He₂³⁺ at a bond length of 10, lowest πg state: finding a lower bound with a short, complete proof

An electron moves around two fixed nuclei on the z axis: A, of charge 2, at z = −5, and B, of charge 2, at z = 5. Its distances are a from A and b from B. E is the lowest level with angular momentum 1 about the z axis that is odd in z. In atomic units, without the constant Coulomb energy between A and B,
  H = −∇²/2 + V, with V = −2/a − 2/b.
A large variational calculation gives a computed E, which guides the searches but is not used in the proofs. The task is to prove a lower bound without a basis set, and to find an upper bound.

Use the prolate spheroidal coordinates λ = (a + b)/10 and μ = (a − b)/10, and let p = λ² − μ², so that λ ≥ 1, −1 ≤ μ ≤ 1 and V = −4λ/(5p). The lowest state is unique and has no nodes beyond those that its symmetry forces, so it is χ times a function of λ and μ that is even in μ, where χ = (x + iy)z. As ∇²χ = 0, ∇²(χf) = χΔf, where Δf = ∇²f + 2∇χ·∇f/χ. Then
  |∇λ|² = (λ² − 1)/(25p), |∇μ|² = (1 − μ²)/(25p), ∇λ·∇μ = 0, Δλ = 6λ/(25p) − 2/(25λp), Δμ = 2/(25μp) − 6μ/(25p).

The local energy of φ = χ exp(−S) is
  W = Hφ/φ = V + ΔS/2 − |∇S|²/2.
For any state ψ of this form, integration by parts gives ⟨ψ|H − W|ψ⟩ = ∫|∇ψ − ψ∇φ/φ|²/2 ≥ 0, so E ≥ inf W (Barta's inequality). Here S must be finite inside the region. It may have cusps, but no kink across a surface, which would add a delta function to W. To be checked by hand, the proof must be short, so allow at most 25 terms in the numerator of W minus a constant, as one fraction in λ and μ. Limits are for ε → 0⁺. Proved bounds are rounded outwards, the window comes from the printed bounds, and its percentage is rounded up.

A beam search adds simple terms to S one at a time, within that limit, with constants sized from the variational calculation. At each step it keeps up to three forms of S, judged by their gap to the computed E and the length of the numerator, and in all it tries about 100. The steps below retrace the start of the winning form, and show in hindsight that all but the last fall short of the final bound. Each new term is compared with others that are picked afterwards, from those that do clearly worse, or from the best few of those that are too long for the search.

Start with S = αλ, for which
  W = −α/(25λp) − α²(λ² − 1)/(50p) + (3α − 20)λ/(25p).
A search over simple configurations finds a few that bound inf W from above.
  At λ = 1 + ε, μ = 1 (at B), εW tends to C₁ = α/25 − 2/5, which must not be negative.
  At λ = 1.2, μ = 1 (on the axis, 1.0 from B), W is W₁ = −α²/50 + 83α/330 − 24/11.
So inf W ≤ W₁ + 3C₁ = −α²/50 + 613α/1650 − 186/55, which is concave. Whatever the coefficients, that is at most −1.65.

Some candidates for a term βf, with all the coefficients optimized (computed):
  f | terms in the numerator | best β | inf W
  ln(λ² + μ²) | 15 | no gain (meaning under about 1% of what is left to gain)
  1/λ | 7 | −0.96 | −1.67
  ln(3 + μ) + ln(3 − μ) | 13 | 18 | −0.76
  μ²/(1 + μ²) | 21 | −6.1 | −0.97
  μ²/λ | 9 | −2.4 | −0.77
Another candidate within the limit, μ²/(3 + λ), does better at this step. But the winning form has f = ln(3 + μ) + ln(3 − μ), for which Δf = −2(27 − 64μ² + 5μ⁴)/(25(λ² − μ²)(μ² − 9)²), so that S = αλ + β(ln(3 + μ) + ln(3 − μ)) and
  W = −α/(25λp) − α²(λ² − 1)/(50p) + (3α − 20)λ/(25p) + β/(25μp(3 + μ)) − 3βμ/(25p(3 + μ)) − β(1 − μ²)/(50p(3 + μ)²) − β/(25μp(3 − μ)) + 3βμ/(25p(3 − μ)) − β(1 − μ²)/(50p(3 − μ)²) − (1 − μ²)(β/(3 + μ) − β/(3 − μ))²/(50p).
A search over simple configurations finds a few that bound inf W from above.
  At λ = 1/ε + 1, μ = 1 (far away, on the axis, on the side of B), W tends to W₁ = −α²/50.
  At λ = 1, μ = 0.75 (between A and B, 1.3 from B), W is W₂ = −32β²/50625 + 32α/175 + 3376β/354375 − 64/35.
So inf W ≤ 7W₁/16 + 9W₂/16 = −7α²/800 − 2β²/5625 + 18α/175 + 211β/39375 − 36/35, which is concave. Whatever the coefficients, that is at most −0.7061.

Some candidates for a term γf, with all the coefficients optimized (computed):
  f | terms in the numerator | best γ | inf W
  λ/(0.5 + λ) | 29 | 1.9 | −0.722
  ln(2 − μ²) | 21 | −1.5 | −0.740
  ln(λ) | 16 | 0.56 | −0.722
The winning form has f = ln(λ), for which Δf = (5 − 1/λ²)/(25p), so that S = αλ + β(ln(3 + μ) + ln(3 − μ)) + γ ln(λ) and
  W = −γ(λ² − 1)/(50λ²p) − γ/(25λ²p) − α/(25λp) + 3γ/(25p) + (3α − 20)λ/(25p) + β/(25μp(3 + μ)) − 3βμ/(25p(3 + μ)) − β(1 − μ²)/(50p(3 + μ)²) − β/(25μp(3 − μ)) + 3βμ/(25p(3 − μ)) − β(1 − μ²)/(50p(3 − μ)²) − (γ/λ + α)²(λ² − 1)/(50p) − (1 − μ²)(β/(3 + μ) − β/(3 − μ))²/(50p).

Some candidates for a term δf, with all the coefficients optimized (computed):
  f | terms in the numerator | best δ | inf W
  μ⁴ | 19 | 0.52 | −0.7018
  ln(1.5 + μ) + ln(1.5 − μ) | 26 | −2.3 | −0.7072
  μ²/(1 + μ²) | 36 | −1.9 | −0.7025
  λμ² | 21 | −0.19 | −0.7220
The winning form has f = μ⁴, for which Δf = 4(5μ² − 9μ⁴)/(25p), so that S = αλ + β(ln(3 + μ) + ln(3 − μ)) + γ ln(λ) + δμ⁴.
The winning form has one more term, μ⁶, which raises inf W to about −0.6986 (computed). But no short proof is found beyond this step, so stop here.
This step's optimum has α ≈ 5.62, β ≈ 23.7, γ ≈ 0.542 and δ ≈ 0.524. To leave room to round the coefficients, aim for E ≥ −0.702. No short proof of that is found, so settle for E ≥ −0.703.

Round the coefficients to fractions one at a time, optimizing the rest again. Repeat with larger denominators, and keep the shortest proof found. With S = 67λ/12 + 187(ln(3 + μ) + ln(3 − μ))/8 + 7 ln(λ)/12 + μ⁴/2,
  p(V + 0.703) = 703λ²/1000 − 4λ/5 − 703μ²/1000
  pΔS/2 = −7/(600λ²) − 67/(300λ) + 7/120 + 67λ/100 + 3μ²(1 − μ²)/25 + 2μ²/25 − 6μ⁴/25 + 187/(200μ(3 + μ)) − 561μ/(200(3 + μ)) − 187(1 − μ²)/(400(3 + μ)²) − 187/(200μ(3 − μ)) + 561μ/(200(3 − μ)) − 187(1 − μ²)/(400(3 − μ)²)
  p|∇S|²/2 = (7/(12λ) + 67/12)²(λ² − 1)/50 + (1 − μ²)(2μ³ + 187/(8(3 + μ)) − 187/(8(3 − μ)))²/50
The variables separate, as p(W + 0.703) = F + G with
  F = −7/(1440λ²) − 67/(720λ) + 27/40 − 937λ/3600 + 2863λ²/36000
  G = −623μ²/1000 + 3μ²(1 − μ²)/25 − 6μ⁴/25 + 187/(200μ(3 + μ)) − 561μ/(200(3 + μ)) − 187(1 − μ²)/(400(3 + μ)²) − 187/(200μ(3 − μ)) + 561μ/(200(3 − μ)) − 187(1 − μ²)/(400(3 − μ)²) − (1 − μ²)(2μ³ + 187/(8(3 + μ)) − 187/(8(3 − μ)))²/50
Numerically, F is lowest near λ = 1.17, at 0.39625, and G near μ = 0.79, at −0.39571. As p > 0, it is enough to prove F ≥ 0.396 and G ≥ −0.396.
Clearing the denominators of F,
  N = 36000λ²(F − 0.396) = −175 − 3350λ + 10044λ² − 9370λ³ + 2863λ⁴
Put λ = 1 + v, with v ≥ 0. Then
  N = 12 + 80v − 888v² + 2082v³ + 2863v⁴
Rounding each coefficient down gives N ≥ 10Q, where
  Q = 1 + 8v − 90v² + 200v³ + 200v⁴
    Its terms come closest to cancelling near v = 0.24, so try simple squares, including some that are small there, and choose among them by linear programming:
    = 8v(1 − 4v)² + 7(1 − 15v²)²/8 + 1/8 + v²/4 + 72v³ + 25v⁴/8
Clearing the denominators of G,
  M = 4000(9 − μ²)²(0.396 + G) = 27324 − 126969μ² + 211945μ⁴ − 151612μ⁶ + 45200μ⁸ − 6080μ¹⁰ + 320μ¹²
Using the symmetry, take 0 ≤ μ ≤ 1. Then
  M = (1 − μ²)(1420 + 46μ⁴ + 3μ⁸)(5 − 8μ²)²/2 + 4700(1 − 3μ² + 2μ⁴)² + μ⁴(1 − 3μ⁴)²(13 + 12μ²) + (1 − μ²)⁵(24370 + 750μ² + 129μ⁴)/5 + μ² + 6μ⁴/5 + μ⁸/2 + 7μ¹⁰/2 + 8μ¹² + 69μ¹⁴/5
In the final forms, every term is a product of squares and of factors that are nonnegative in the allowed ranges, so W ≥ −0.703 everywhere, and E ≥ −0.703.

For an upper bound, try ψ = χP exp(−S), with S = αλ and P a polynomial. With the parameters optimized (computed), a constant polynomial gives −0.61231.
For one more term in it, seven candidates are tried. The best, and a few of those that do clearly worse, would give:
  μ⁴: −0.69669
  λμ²: −0.68727
  λ: −0.61231
Keep μ⁴.
The other six are tried for the next term, and are listed in the same way:
  λ: −0.69669
  μ²: −0.69716
  λ²: −0.69669
  λμ²: −0.69715
  λ²μ²: −0.69715
Keep μ².

Take S = 6λ and P = 1 + 7μ⁴ + μ². By the variational principle E ≤ ⟨WP² + |∇P|²/2⟩/⟨P²⟩, where ⟨X⟩ is the mean of X with weight |χ|² exp(−2S). Here
  W = V + ΔS/2 − |∇S|²/2 = −2(3/λ − 9 + λ + 9λ²)/(25p)
  P² = 1 + 2μ² + 15μ⁴ + 14μ⁶ + 49μ⁸
  |∇P|²/2 = 2(μ² + 27μ⁴ + 168μ⁶ − 196μ⁸)/(25p)
The volume element times |χ|² is proportional to λ²μ²(1 − μ²)(λ² − 1)(λ² − μ²), with μ from 0 to 1 and λ from 1 to ∞. Every integrand is then a polynomial times exp(−kλ), and the integrals Aₙ of λⁿ exp(−kλ) obey Aₙ = A₀ + nAₙ₋₁/k.
With the exact means, ⟨P²⟩ ≈ 9.80208 and ⟨WP² + |∇P|²/2⟩ ≈ −6.83330, which proves E ≤ −0.69712.

Together, −0.703 ≤ E ≤ −0.69712, a window of 0.00588. The continuum for this symmetry starts at 0, so the state is bound, and the window is at most 0.85% of its binding energy.